Random isotopes in a harmonic hexagonal close-packed lattice: the zero-point energy

Atoms of mass 1 on the infinite hexagonal close-packed lattice have one displacement x each. A site has 6 in-plane bonds and 6 interlayer bonds. A bond costs ½K(x_i − x_j)², with K = 1 (in-plane) and 1 (interlayer). Independently, with probability 3/4, each atom has its mass multiplied by 4.
Bound the quantum ground-state energy per atom, e, with ħ = 1.

Bounds and ranges, including those in percent, are rounded outwards (lower ends down, upper ends up). Gaps and other percentages come from the printed bounds.

Let ξ = 1 or 1/4 be the factor on an atom's inverse mass, so that ξ_k = ⟨ξᵏ⟩ = 7/16, 19/64, 67/256, 259/1024, 1027/4096. With D the force-constant matrix in mass-weighted coordinates, e = ½ tr √D per atom. This is 1.706606 to 1.706628 if every ξ = 1, and 0.853303 to 0.853314 if every ξ = 1/4. It is jointly concave in the ξ's and, as a trace norm, jointly convex in their square roots. By Jensen's inequality, the uniform crystal with ξ = 7/16 gives e ≤ 1.12883, and that with ξ = 25/64 = ⟨√ξ⟩² gives e ≥ 1.06662. The latter is also the energy of two pure domains, up to rounding.

At most μ₀ = 1 mode per atom can have ω > 0. The moments μ_k = tr Dᵏ per atom are sums over closed walks on the atoms. Staying has the weight 12/m, and stepping along a bond −K/m. Using one atom j times brings a factor ξ_j:
μ₁ = 12ξ₁ = 21/4
μ₂ = 144ξ₂ + 12ξ₁² = 2883/64
μ₃ = 1728ξ₃ + 432ξ₁ξ₂ − 48ξ₁³ = 129111/256
μ₄ = 20736ξ₄ + 6912ξ₁ξ₃ + 3468ξ₂² − 2040ξ₁²ξ₂ + 264ξ₁⁴ = 51081957/8192
μ₅ = 248832ξ₅ + 103680ξ₁ξ₄ + 104400ξ₂ξ₃ − 26640ξ₁²ξ₃ − 26880ξ₁ξ₂² + 13440ξ₁³ξ₂ − 1680ξ₁⁵ ≈ 79911.00

Now 2e sums ω over the modes, and μ_k sums ω²ᵏ. By Hölder's inequality, e ≤ ½√(μ₀μ₁) ≤ 1.1457 and e ≥ ½√(μ₁³/μ₂) ≥ 0.8961. Polynomials that are nonnegative for ω ≥ 0 and have no odd power beyond ω, summed over the modes, do better:
(ω − 1.5)²(ω − 3.5)²(ω² + 10ω + 30.25) = ω⁶ − 34.25ω⁴ + 576.4375ω² − 1312.5ω + 833.765625 ≥ 0, so 2625e ≤ 833.765625μ₀ + 576.4375μ₁ − 34.25μ₂ + μ₃, or e ≤ 1.0749.
ω(ω − 2)²(ω − 3.5)²(596ω³ + 6556ω² + 25589ω + 37268) = 596ω⁸ − 20154ω⁶ + 246757.25ω⁴ − 1615775ω² + 1826132ω ≥ 0, so 3652264e ≥ 1615775μ₁ − 246757.25μ₂ + 20154μ₃ − 596μ₄, or e ≥ 1.0446.

Such polynomials with n double roots need the moments up to μ_2n, and the best roots are Gauss nodes. The moments are exact, from an expansion in the fluctuations of ξ with the listed number of terms.
n | μ_2n/μ_(2n−1) | terms | e ≥ | e ≤ | gap/upper bound | seconds from n − 1 to n
2 | 12.4 | 1564 | 1.0488 | 1.0733 | 2.3% | 0.004
3 | 13.0 | 23262 | 1.0602 | 1.0699 | 0.91% | 0.03
4 | 13.3 | 319862 | 1.06453 | 1.06821 | 0.34% | 0.5
The moments haven't caught up with the lower bound from uniform crystals, and 1.06662 ≤ e ≤ 1.06821.

The random mixture lies at most 0.15% above two pure domains. At other probabilities, with n = 3 or the domains for the lower bound:
probability | μ₁ | μ₂ | e ≥ | e ≤ | excess over domains
0.1 | 11.1 | 140.7675 | 1.62127 (domains) | 1.62275 | at most 0.091%
0.25 | 9.75 | 118.17 | 1.49328 (domains) | 1.49561 | at most 0.16%
0.5 | 7.5 | 81.1875 | 1.2799 (domains) | 1.2832 | at most 0.26%
0.9 | 3.9 | 23.7675 | 0.93863 (domains) | 0.94077 | at most 0.23%